Ground-state bootstrap of three planar rotors with nematic coupling

The angles φⱼ have period 2π, and nⱼ = −i ∂/∂φⱼ has no cut-off. H = 2n₁² + n₂² + n₃² + V, with
  V = 2 cos φ₁ + 2 cos φ₂ + 2 cos φ₃ − 2 cos(2φ₁ − 2φ₂) − 2 cos(2φ₂ − 2φ₃).
Bound the ground energy E₀ on both sides.

Bounds are rounded outwards (lower ones down, upper ones up). Gaps and growth factors come from the printed numbers.

The ground state is invariant under (φ₁, φ₂, φ₃) → (−φ₁, −φ₂, −φ₃). For an angle θ, write i[H, θ] = 2κm with [θ, m] = i, and V′ = i[m, V]. The stationarity of m sin tθ is the recursion 2κt⟨m cos tθ m⟩ = ⟨V′ sin tθ⟩ − ½κt³⟨cos tθ⟩. For instance, at t = 1:
  θ = 2φ₁ − 2φ₂: κ = 12, m = (2n₁ − n₂)/6, V′ = (−2 sin φ₁ + sin φ₂ + 6 sin(2φ₁ − 2φ₂) − 2 sin(2φ₂ − 2φ₃))/3
    ⟨m cos θ m⟩ = (6 − ⟨cos(2φ₁ − φ₂)⟩ − 2⟨cos(φ₁ − 2φ₂)⟩ + 2⟨cos(2φ₁ − 2φ₃)⟩ − 36⟨cos(2φ₁ − 2φ₂)⟩ + 2⟨cos(3φ₁ − 2φ₂)⟩ + ⟨cos(2φ₁ − 3φ₂)⟩ − 6⟨cos(4φ₁ − 4φ₂)⟩ − 2⟨cos(2φ₁ − 4φ₂ + 2φ₃)⟩)/144
  θ = φ₁: κ = 2, m = n₁, V′ = −2 sin φ₁ + 4 sin(2φ₁ − 2φ₂)
    ⟨m cos θ m⟩ = −0.25 − 0.25⟨cos φ₁⟩ + 0.25⟨cos 2φ₁⟩ + 0.5⟨cos(φ₁ − 2φ₂)⟩ − 0.5⟨cos(3φ₁ − 2φ₂)⟩
  θ = 2φ₂ − 2φ₃: κ = 8, m = 0.25n₂ − 0.25n₃, V′ = −0.5 sin φ₂ + 0.5 sin φ₃ − sin(2φ₁ − 2φ₂) + 2 sin(2φ₂ − 2φ₃)
    ⟨m cos θ m⟩ = (4 − ⟨cos(2φ₂ − φ₃)⟩ − ⟨cos(φ₂ − 2φ₃)⟩ + 2⟨cos(2φ₁ − 2φ₃)⟩ − 16⟨cos(2φ₂ − 2φ₃)⟩ + ⟨cos(3φ₂ − 2φ₃)⟩ + ⟨cos(2φ₂ − 3φ₃)⟩ − 2⟨cos(2φ₁ − 4φ₂ + 2φ₃)⟩ − 4⟨cos(4φ₂ − 4φ₃)⟩)/64

For a real periodic F, H is the local energy ε = (H exp F)/exp F plus a positive form in the operators ∂ⱼ − ∂ⱼF. Take
  F = −0.61 cos φ₁ − 0.99 cos φ₂ − 0.88 cos φ₃ + 0.12 cos(2φ₁ − 2φ₂) + 0.16 cos(2φ₂ − 2φ₃)
  ∂₁F = 0.61 sin φ₁ − 0.24 sin(2φ₁ − 2φ₂)
  ∂₂F = 0.99 sin φ₂ + 0.24 sin(2φ₁ − 2φ₂) − 0.32 sin(2φ₂ − 2φ₃)
  ∂₃F = 0.88 sin φ₃ + 0.32 sin(2φ₂ − 2φ₃)
  ε = −1.43815 + 0.78 cos φ₁ + 1.01 cos φ₂ + 1.12 cos φ₃ + 0.3721 cos 2φ₁ + 0.49005 cos 2φ₂ + 0.3872 cos 2φ₃ + 0.2376 cos(2φ₁ − φ₂) + 0.2928 cos(φ₁ − 2φ₂) + 0.2816 cos(2φ₂ − φ₃) + 0.3168 cos(φ₂ − 2φ₃) − 0.0768 cos(2φ₁ − 2φ₃) − 0.56 cos(2φ₁ − 2φ₂) − 0.72 cos(2φ₂ − 2φ₃) − 0.2928 cos(3φ₁ − 2φ₂) − 0.2376 cos(2φ₁ − 3φ₂) − 0.3168 cos(3φ₂ − 2φ₃) − 0.2816 cos(2φ₂ − 3φ₃) + 0.0864 cos(4φ₁ − 4φ₂) + 0.0768 cos(2φ₁ − 4φ₂ + 2φ₃) + 0.1024 cos(4φ₂ − 4φ₃)
A sum of squares proves ε ≥ −4.69, so E₀ ≥ −4.69.

At level L, an operator O combines products of up to L of V's exponentials, and of up to L − 1 with one nⱼ. Every state has ⟨O†O⟩ ≥ 0, and the ground state is stationary and has ⟨O†[H, O]⟩ ≥ 0 too. The least and greatest ⟨H⟩ that they allow bound E₀, by exactly checked semidefinite duals. The gap is from the lower bound to the best trial energy, relative to the energy gained from V, −E₀ ≈ 3.72.

L | operators | lower, from ⟨O†O⟩ alone | lower | upper | gap | seconds
1 | 14 | −4.91 | −4.39 | none | 0.18 | 0.1
2 | 94 | −3.731 | −3.7238 | 0.17 | 0.0020 | 64

Trial states give E₀ ≤ −3.45 (a product state) and E₀ ≤ −3.7165 (all |nⱼ| ≤ 9). With constraints left out at level 2:

restriction | lower | distance from the best trial energy grows by
no exponential multiplies an nⱼ | −3.758 | ×5.7
⟨O†[H, O]⟩ ≥ 0 only at level 1, stationarity kept | −3.729 | ×1.7
no new operator uses φ₃ | −3.771 | ×7.5

The constraints bound other means too. The last two columns are uncertified.

mean of | certified at level 2, with ⟨H⟩ ≤ the trial energy | an optimum of ⟨O†O⟩ ≥ 0 at level 1 | product state
cos(2φ₁ − 2φ₂) | [0.256, 0.270] | 0.42 | 0.17
cos(2φ₂ − 2φ₃) | [0.363, 0.377] | 0.49 | 0.26

Second-order perturbation theory gives −5.42, which is provably too low. The harmonic approximation min V + ½Σω, with min V ≈ −10 and ω ≈ 2.17, 5.26, 7.97, gives −2.3, which is provably too high.